Relaxation rate of a birth–death process with pairwise autocatalysis

A count n = 0, 1, 2, … rises by one at rate b(n) = 0.5 + 2n(n − 1) (inflow + pairwise autocatalysis) and falls by one at rate d(n) = 0.2n(n − 1)(n − 2) + 0.25n(n + 3) (three-body loss + recombination with an excess partner). Bound the generator's gap Δ, with no cut-off on n.

Bounds are rounded outwards (lower ones down, upper ones up), and the constant B in Hardy's inequality is rounded up. Percentages come from the printed bounds.

For any observable f, the differences f(n+1) − f(n) decay under a tridiagonal matrix whose row n is −d(n), a(n) = b(n) + d(n+1), −b(n+1). Constants drop out, so its lowest level is Δ. A positive trial vector with successive ratios v(n) gives Chen's Barta-type bound Δ ≥ inf κ(n), κ = a(n) − d(n)/v(n−1) − b(n+1)v(n).
With v = 1, κ = 0.6n² − 4.1n + 1, and runs 1, −2.5, −4.8, −5.9, −5.8, −4.5, …. Its least value is at n = 3, and gives no bound.

From π(n+1)/π(n) = b(n)/d(n+1), the equilibrium π runs 0.406, 0.203, 0.041, 0.032, 0.034, 0.038, 0.041, 0.042, 0.039, 0.035, 0.028, 0.022, 0.015, 0.010, 0.0065, 0.0039, 0.0022, …, with median 1 and peaks at 0 and 7. Hardy's inequality gives Δ ≥ 1/(4B), where B is the largest product of a tail's probability and the resistance Σ1/(πb) between it and the median. From the unrounded π, the largest on each side are 1/b(0) = 2 for n = 0 and 0.319 × 17.8 for n ≥ 4. So Δ ≥ 1/(4 × 5.68) ≥ 0.0440.

To force κ ≥ x, take p(n) = b(n+1)v(n) from the pivots p(n) = a(n) − x − b(n)d(n)/p(n−1):
n | b | d | a | p at x = 0.207, rounded down | at 0.209, up
0 | 0.5 | 0 | 1.5 | 1.293 | 1.291
1 | 0.5 | 1 | 3 | 2.4063 | 2.4038
2 | 4.5 | 2.5 | 10.2 | 5.3177 | 5.311
3 | 12.5 | 5.7 | 24.3 | 10.694 | 10.676
4 | 24.5 | 11.8 | 46.5 | 19.259 | 19.212
5 | 40.5 | 22 | 78 | 31.528 | 31.414
6 | 60.5 | 37.5 | 120 | 47.833 | 47.571
7 | 84.5 | 59.5 | 173.7 | 68.382 | 67.802
8 | 112.5 | 89.2 | 240.3 | 93.343 | 92.087
9 | 144.5 | 127.8 | 321 | 122.95 | 120.26
10 | 180.5 | 176.5 | 417 | 157.67 | 151.88
11 | 220.5 | 236.5 | 529.5 | 198.54 | 185.94
12 | 264.5 | 309 | 659.7 | 247.83 | 219.94
13 | 312.5 | 395.2 | 808.8 | 310.26 | 247.08
14 | 364.5 | 496.3 | 978 | 394.72 | 245.64
15 | 420.5 | 613.5 | 1168.5 | 514.72 | 118.07
16 | 480.5 | 748 | 1381.5 | – | −1662.7
As p(15) ≥ b(16), continue with v = 1. Then κ(16 + j) − 0.207 ≥ 0.6j² + 15.1j + 88.793 ≥ 0, so Δ ≥ 0.207. The pivot −1662.7 shows that a finite block has a level at or below 0.209, so Δ ≤ 0.209.

The same two tests, with x optimized:
pivots kept | tail v | Δ ≥ | Δ ≤ | width over the best upper bound | seconds
3 | 1 | none | 0.923 | – | 0.03
7 | 1 | none | 0.328 | – | 0.02
10 | 1 | 0.0233 | 0.239 | 104% | 0.02
14 | 1 | 0.2042 | 0.2116 | 3.6% | 0.03
17 | 1 | 0.20782 | 0.20855 | 0.35% | 0.03
21 | 1 | 0.208090 | 0.208113 | 0.011% | 0.03
24 | 1 | 0.208095 | 0.208097 | <0.001% | 0.05

So 0.208095 ≤ Δ ≤ 0.208097, a width of under 0.001% of the upper bound. Hardy reaches 21% of that bound. The test function n has ⟨b⟩/Var n ≈ 42.26/15.22, about 13.3 times that bound (uncertified).